Casimir inequalities for a spin-½ Heisenberg strip with three sites, two squares and one hexagon per cell

Each cell n ∈ ℤ has spins aₙ, bₙ and cₙ of length ½ (ħ = 1), and

H = Σₙ [aₙ·bₙ + aₙ·cₙ + cₙ·aₙ₊₂ + aₙ·aₙ₊₁ + bₙ·bₙ₊₁].

Bound the ground-state energy per cell, e, in exact rationals by adding angular momenta.

Bounds and percentage ranges are rounded outwards (lower ends down, upper ends up), but a fraction's decimal after ≈ is rounded to the nearest. The gap and percentages come from the printed bounds.

Averaged over n, let x = ⟨aₙ·bₙ⟩, y = ⟨aₙ·cₙ + cₙ·aₙ₊₂⟩/2, z = ⟨aₙ·aₙ₊₁⟩ and u = ⟨bₙ·bₙ₊₁⟩, so that e = x + 2y + z + u. A block here is two groups of spins, with one coupling inside each and one between them. The pairs in a group of total length A add up to [A(A + 1) − Σs(s + 1)]/2, and groups of lengths A ≥ B have a scalar product in [−B(A + 1), AB]. A block's lowest level, averaged over its images under the lattice's symmetries, is a linear inequality on the means, and a linear program combines these.

Single bonds give x ≥ −3/4, y ≥ −3/4, z ≥ −3/4 and u ≥ −3/4, so e ≥ −3/4 − 3/2 − 3/4 − 3/4 = −15/4 = −3.75.

Blocks of three spins:
- b₂·(b₁ + a₂) ≥ −½×(1 + 1), so x + u ≥ −1 (the last optimum had −3/2).
- c₁·(a₁ + a₃) ≥ −½×(1 + 1), so y ≥ −1/2 (was −3/4).
- a₂·(a₁ + a₃) ≥ −½×(1 + 1), so z ≥ −1/2 (was −3/4).
Then e = (x + u) + 2y + z ≥ −1 − 1 − 1/2 = −5/2 = −2.5. An optimal point is x = −1/2, y = −1/2, z = −1/2, u = −1/2.

Blocks of four spins:
- a₃·(c₁ + b₃ + c₃) ≥ −½×(3/2 + 1), so x + 2y ≥ −5/4 (was −3/2).
- a₂·(a₁ + b₂ + a₃) ≥ −½×(3/2 + 1), so x + 2z ≥ −5/4 (was −3/2).
- b₂·(b₁ + a₂ + b₃) ≥ −½×(3/2 + 1), so x + 2u ≥ −5/4 (was −3/2).
- a₃·(c₁ + a₂ + c₃) ≥ −½×(3/2 + 1), so 2y + z ≥ −5/4 (was −3/2).
Then e = (1/3)(x + 2y) + (1/6)(x + 2z) + (1/2)(x + 2u) + (2/3)(2y + z) ≥ −5/12 − 5/24 − 5/8 − 5/6 = −25/12 ≈ −2.0833. An optimal point is x = −5/12, y = −5/12, z = −5/12, u = −5/12.

Blocks of five spins:
- a₃·(c₁ + a₂ + b₃ + c₃) ≥ −½×(2 + 1), so x + 2y + z ≥ −3/2 (was −5/3).
Then e = (1/2)(x + 2y + z) + (1/2)(x + 2u) + (1/2)(2y + z) ≥ −3/4 − 5/8 − 5/8 = −2. An optimal point is x = −1/4, y = −1/2, z = −1/4, u = −1/2. Such blocks of six gain nothing in x, y, z and u alone.

All two-group blocks of up to six among nine consecutive spins (ordered a₁, b₁, c₁, a₂, …), with 18 unknowns, stay at −2.

From above, take products of blocks in which two groups at full length are coupled to their least total spin. The projection theorem gives the moments, and a bond between blocks has their product. Periods of 1, 2 and 3 cells were searched.
- Single spins, repeated every two cells: point a₁, b₂, c₂ up and b₁, c₁, a₂ down. Then x = −1/4, y = −1/4, z = −1/4 and u = −1/4, so e ≤ −5/4 = −1.25.
- Pairs: nothing lower was found.
- Up to five spins: nothing lower was found.

Numerically, weighted clusters of 13 spins certify e ≥ −1.801 (1 s for the best cluster tried), and a matrix-product state of bond dimension 32 certifies e ≤ −1.723 (1 s). The gap between the rational bounds −2 and −5/4 is 0.750, about 44% of |e| ≈ 1.723. By the numerical bounds, the rational lower bound's own error is 26 to 37% of that gap.

The matrix-product state has x = −0.316, y = −0.372, z = −0.275 and u = −0.389 (uncertified). Its excess over −2, which includes its own error, is the sum of each inequality's slack times its multiplier:

inequality | slack | multiplier | product
x + 2y + z ≥ −3/2 | 0.165 | 1/2 | 0.083
x + 2u ≥ −5/4 | 0.156 | 1/2 | 0.078
2y + z ≥ −5/4 | 0.231 | 1/2 | 0.116

These products, from the rounded means, add up to 0.277.